Is there a bond in the 6gδ state of OH⁸⁺?

An electron in ℝ³ has H = −½Δ − 8/r_A − 1/r_B in atomic units, with A and B fixed R apart. In ξ = (r_A+r_B)/R and η = (r_B−r_A)/R, the level that becomes 6g in the united atom, 6gδ, has axial angular momentum m = 2, one node in ξ and 2 nodes in η. With its energy E(R), does W = E + 8/R have a well, or dip under its limit at infinite R?

Bounds are rounded outwards (lower ones down, upper ones up), with distances after "good to" rounded up. The percentage and the limit on t come from the printed numbers, and are rounded down.

4dδ, 5fδ and 6gδ never cross, so at large R they end at −2 (n = 4 on A), −32/25 (n = 5 on A) and −8/9 (n = 6 on A), 6gδ with parabolic numbers n₁ = 1, n₂ = 2. There W ≈ −8/9 + 7/R − 9/(8R²) + 261/(32R³) (uncertified), which repels at long range through the charges 1 and 7 of the fragments.

With E = −2p²/R², 2r_Ar_B(H−E) is the sum of X = −∂(ξ²−1)∂ + 4/(ξ²−1) + p²(ξ²−1) − 9Rξ on ξ > 1 and Y = −∂(1−η²)∂ + 4/(1−η²) + p²(1−η²) − 7Rη on |η| < 1. X's second eigenvalue α and Y's third β grow with p and cancel at the level, so 6gδ lies above a trial energy exactly when α + β > 0 there. On Laguerre and Legendre series, X and Y are diagonal plus a sum of squares. Dropping the squares beyond a cut gives exact floors under α and β, and zeroing the coefficients beyond it gives ceilings. At R = 21, cuts at N Laguerre and L Legendre terms give:
N | L | W ≥ | W ≤ | above −8/9?
3 | 8 | −1.714 | −0.320 | undecided
3 | 10 | −1.181 | −0.435 | undecided
3 | 12 | −0.673 | −0.512 | yes
3 | 14 | −0.621 | −0.547 | yes
3 | 16 | −0.565 | −0.556 | yes
3 | 18 | −0.559 | −0.556 | yes

By the virial theorem the product RE falls as R grows, with slope −⟨−½Δ⟩. So a floor under E at R keeps W ≥ −8/9 inwards as far as (RE + 8)/(−8/9). From R = 60:
E(60) ≥ −0.906, so RW ≥ 60×(−0.906) + 8 = −46.36, good to 52.2.
E(52.2) ≥ −0.909, so RW ≥ 52.2×(−0.909) + 8 = −39.4498, good to 44.4.
E(44.4) ≥ −0.912, so RW ≥ 44.4×(−0.912) + 8 = −32.4928, good to 36.6.
E(36.6) ≥ −0.917, so RW ≥ 36.6×(−0.917) + 8 = −25.5622, good to 28.8.
E(28.8) ≥ −0.925, so RW ≥ 28.8×(−0.925) + 8 = −18.64, good to 21.
E(21) ≥ −0.939, so RW ≥ 21×(−0.939) + 8 = −11.719, good to 13.2.
E(13.2) ≥ −0.968, so RW ≥ 13.2×(−0.968) + 8 = −4.7776, good to 5.4.
E(5.4) ≥ −1.07, so RW ≥ 5.4×(−1.07) + 8 = 2.222, which isn't negative.
These 8 steps (70 ms) prove W ≥ −8/9 for all R ≤ 60. They exclude neither a well above −8/9 nor one beyond 60. The 7/R alone would allow steps of 7/(8/9) ≈ 7.88; the first is 7.8, and the shortest but the last 7.8.

At R = 21, E ≤ −0.9381 lies at least 0.0492 under −8/9, which is at least 12.9% of the repulsion 8/21. Multiplying both charges by t and dividing R by t multiplies E by t² and the repulsion by t³, so 6gδ would dip under its limit for t < 0.129.